Which solvable potential comes closest to the attractive Hellmann potential?

In the continuum in three dimensions, H = −½∇² + V(r) in atomic units, with V(r) = −(1 + 0.5e^(−5r))/r. With n radial nodes, bound the levels (n = 0, ℓ = 3), (n = 1, ℓ = 2), (n = 2, ℓ = 1) and (n = 2, ℓ = 3) by pointwise comparison with solvable potentials. Errors, in brackets, are relative to the binding energy.

Bounds are rounded outwards (lower ones down, upper ones up). Errors and the gap come from the printed numbers; errors marked "under" are worst cases, rounded up.

Let U be V plus the centrifugal term. If U − W ≥ c everywhere, min–max puts each level above c plus W's level, and U − W ≤ c puts it below. Each c is proved in interval arithmetic, for rounded parameters. Only some of the forms tried are listed. On each side the last is the best, leaving aside any that barely improves on a simpler one. Errors are measured from the middle of the node count's interval.

For n = 0, ℓ = 3, U = −(1 + 0.5e^(−5r))/r + 6/r², and a validated node count gives −0.0312500002 < E < −0.0312500001.
- The Kratzer form, W = ½[s(s − 1)/r² − b/r], has the level ½[−b²/(2n + 2s)²]. With s = 3.98 and b = 1.98: W = 5.9302/r² − 0.99/r and U − W ≥ −0.0003582, tightest at r ≈ 14. Adding ½[−(1.98/7.96)²] ≈ −0.0309367 gives E ≥ −0.031295 (0.14%).
- The oscillator form, W = ½[s(s − 1)/r² + b²r²], has the level ½[b(4n + 2s + 1)]. With s = 4 and b = 0.0111: W = 6/r² + 0.000061605r² and U − W ≤ −0.07464, tightest at r ≈ 20. Adding ½[0.0111·9] ≈ 0.04995 gives E ≤ −0.0246 (21%).
- Coulomb, with s = 4 and b = 2: W = 6/r² − 1/r and U − W ≤ 0, tightest at r = ∞. Adding ½[−(2/8)²] ≈ −0.031250000000 gives E ≤ −0.03125000000 (under 7×10⁻⁷%).
- From above, the search found no gain from moving s away from 4 in the Coulomb form.
The gap is 0.14%. At the radii below, the best upper curve is within 10⁻¹² of U. This is how far the other lies from it:
r | 7.9 | 12 | 17 | 24 | 32
probability inside r | 2% | 15% | 48% | 85% | 98%
Kratzer, below | 0.0002108 | 0.0000096 | 0.0000115 | 0.0000627 | 0.0001139

For n = 1, ℓ = 2, U = −(1 + 0.5e^(−5r))/r + 3/r², and a validated node count gives −0.0312500879 < E < −0.0312500877.
- Kratzer, with s = 2.98 and b = 1.99: W = 2.9502/r² − 0.995/r and U − W ≥ −0.000126, tightest at r ≈ 20. Adding ½[−(1.99/7.96)²] ≈ −0.031250 gives E ≥ −0.03138 (0.42%).
- Oscillator, with s = 3 and b = 0.006: W = 3/r² + 0.000018r² and U − W ≤ −0.04952, tightest at r ≈ 30. Adding ½[0.006·11] ≈ 0.03300 gives E ≤ −0.0165 (47%).
- Coulomb, with s = 3 and b = 2: W = 3/r² − 1/r and U − W ≤ 0, tightest at r = ∞. Adding ½[−(2/8)²] ≈ −0.0312500000 gives E ≤ −0.031250000 (0.00028%).

For n = 2, ℓ = 1, U = −(1 + 0.5e^(−5r))/r + 1/r², and a validated node count gives −0.0312650 < E < −0.0312649.
- Kratzer, with s = 1.97 and b = 1.99: W = 0.95545/r² − 0.995/r and U − W ≥ −0.000141, tightest at r ≈ 18. Adding ½[−(1.99/7.94)²] ≈ −0.031408 gives E ≥ −0.03155 (0.91%).
- Oscillator, with s = 2 and b = 0.00373: W = 1/r² + 0.00000695645r² and U − W ≤ −0.03607, tightest at r ≈ 42. Adding ½[0.00373·13] ≈ 0.02425 gives E ≤ −0.0118 (62%).
- Coulomb, with s = 2 and b = 2: W = 1/r² − 1/r and U − W ≤ 0, tightest at r = ∞. Adding ½[−(2/8)²] ≈ −0.0312500 gives E ≤ −0.031250 (0.048%).

For n = 2, ℓ = 3, U = −(1 + 0.5e^(−5r))/r + 6/r², and a validated node count gives −0.0138888890 < E < −0.0138888889.
- Kratzer, with s = 3.98 and b = 1.99: W = 5.9302/r² − 0.995/r and U − W ≥ −0.0000896, tightest at r ≈ 28. Adding ½[−(1.99/11.96)²] ≈ −0.0138425 gives E ≥ −0.013933 (0.32%).
- Oscillator, with s = 4 and b = 0.0016: W = 6/r² + 0.00000128r² and U − W ≤ −0.02051, tightest at r ≈ 73. Adding ½[0.0016·17] ≈ 0.01360 gives E ≤ −0.0069 (50%).
- Coulomb, with s = 4 and b = 2: W = 6/r² − 1/r and U − W ≤ 0, tightest at r = ∞. Adding ½[−(2/12)²] ≈ −0.013888888889 gives E ≤ −0.01388888888 (under 9×10⁻⁷%).

By these comparisons, the step from (n = 2, ℓ = 1) up to (n = 1, ℓ = 2) is between −0.00013 and 0.00030, which leaves their order open.